Lowest level of a polyomino of 13 squares with repulsive, hard and free walls

· A B C D
E F G H ·
I J K L M

In the union of these 13 unit squares, a particle has the energy ∫|∇ψ|² + ∮αψ², so that ∂ψ/∂n + αψ = 0 on the boundary. Here α = 0 (free, or Neumann) along the bottom of IJKLM, the right of H and the right of D; α = ∞ (hard, ψ = 0) along the top of E, the left of A and the top of ABCD; and α = 5 on every other wall. Bound the lowest eigenvalue λ, in the continuum. How does λ respond to a change of one wall?

Bounds are rounded outwards (lower ones down, upper ones up). Gaps come from the printed bounds.

Along a straight run of squares, the energy per unit probability is at least the lowest level of an interval with the same length and end coefficients.

direction | runs | length | α at the ends | level ≥
along x | ABCD | 4 | 0, ∞ | 0.154
along x | EFGH | 4 | 0, 5 | 0.139
along x | IJKLM | 5 | 5, 5 | 0.338
along y | AFJ, BGK, CHL | 3 | 0, ∞ | 0.274
along y | D | 1 | 5, ∞ | 7.041
along y | EI | 2 | 0, ∞ | 0.616
along y | M | 1 | 0, 5 | 1.726

No square's two runs are cheaper than F's, so slicing gives λ ≥ 0.413.

From above, try a piecewise bilinear ψ with these corner values:

 ·  0  0  0  0  0
 0  0  8  8  3 −1
 2 10 16 15  6  0
 2 13 19 18 10  2

Summed over A to M, ∫|∇ψ|² = (256 + 384 + 244 + 46 + 376 + 784 + 340 + 460 + 564 + 270 + 60 + 508 + 352)/6 = 774 and ∫ψ² = (256 + 768 + 388 + 28 + 496 + 2992 + 5140 + 2530 + 1920 + 7704 + 10434 + 5656 + 904)/36 = 3268/3. The integral of ψ² is 21 where α = 5. So λ ≤ 2637/3268 ≤ 0.8070.

Hersch's method gives each shared edge its own number p, and adds p∫ψ² over that edge to the energy on one side and −p∫ψ² on the other, which changes nothing in total. Each square then separates into intervals with these Robin coefficients at their ends (α at walls), and λ is at least the lowest square's level. The table gives each interval's two coefficients and its ground state, with rounded constants and coordinates measured within the square, and adds up the exact levels, each rounded down.

square | x ends: ground state | y ends: ground state | level ≥
A | (∞, −0.35): sin(1.31x) | (−1.33, ∞): sinh(1.03(1−y)) | 1.715 − 1.058 = 0.657
B | (0.35, −0.01): cos(0.549x − 0.57) | (−0.88, ∞): sin(0.593(1−y)) | 0.301 + 0.351 = 0.652
C | (0.01, 2.49): sin(1.15(1−x) + 0.43) | (−1.21, ∞): sinh(0.811(1−y)) | 1.317 − 0.658 = 0.659
D | (−2.49, 0): cosh(2.52(1−x)) | (5, ∞): sin(2.65(1−y)) | −6.362 + 7.041 = 0.679
E | (5, −1.1): sinh(0.845x + 0.17) | (−0.49, ∞): sin(1.18(1−y)) | −0.714 + 1.382 = 0.668
F | (1.1, −0.3): sin(0.608x + 0.50) | (−0.41, 1.33): sin(0.534(1−y) + 0.38) | 0.369 + 0.285 = 0.654
G | (0.3, 0.14): cos(0.647x − 0.43) | (−0.32, 0.88): sin(0.484(1−y) + 0.50) | 0.418 + 0.234 = 0.652
H | (−0.14, 0): cosh(0.383(1−x)) | (−0.03, 1.21): cos(0.899y + 0.033) | −0.147 + 0.807 = 0.660
I | (5, −0.73): sin(0.503x + 0.10) | (0, 0.49): cos(0.648y) | 0.253 + 0.419 = 0.672
J | (0.73, −0.22): cos(0.546x − 0.93) | (0, 0.41): cos(0.600y) | 0.297 + 0.359 = 0.656
K | (0.22, 0.16): cos(0.606x − 0.35) | (0, 0.32): cos(0.537y) | 0.367 + 0.288 = 0.655
L | (−0.16, 1.22): sin(0.795(1−x) + 0.58) | (0, 0.03): cos(0.172y) | 0.631 + 0.029 = 0.660
M | (−1.22, 5): sinh(1.03(1−x) + 0.21) | (0, 5): cos(1.31y) | −1.065 + 1.726 = 0.661

Hence λ ≥ 0.652, set by B and G. Subdividing tightens this. Each row below uses the optimal p on its grid for the lower bound, and Rayleigh–Ritz with piecewise biquadratic functions for the upper one. Graded parts grow as 1:3:5:… from both ends.

parts per side | numbers p | functions | lower | upper | gap/upper | time
1 | 17 | 58 | 0.658 | 0.721 | 8.7% | 5 ms
2 equal | 86 | 220 | 0.678 | 0.711 | 4.6% | 10 ms
4 graded | 380 | 856 | 0.6955 | 0.7050 | 1.3% | 20 ms
8 graded | 1592 | 3376 | 0.7012 | 0.7039 | 0.38% | 90 ms
16 graded | 6512 | 13408 | 0.70298 | 0.70369 | 0.10% | 0.5 s

With a single wall changed, the same two methods give these enclosures of λ, for seven of the ten walls.

wall | α | lower | upper
top of E | ∞ → 0 | 0.6744 | 0.6786
right of D | 0 → ∞ | 0.7027 | 0.7040
right of H | 0 → ∞ | 0.8413 | 0.8441
top of ABCD | ∞ → 0 | 0.4946 | 0.4962
left of A | ∞ → 0 | 0.6838 | 0.6874
bottom of IJKLM | 0 → ∞ | 1.602 | 1.605
bottom of D | 5 → 0 | 0.6879 | 0.6891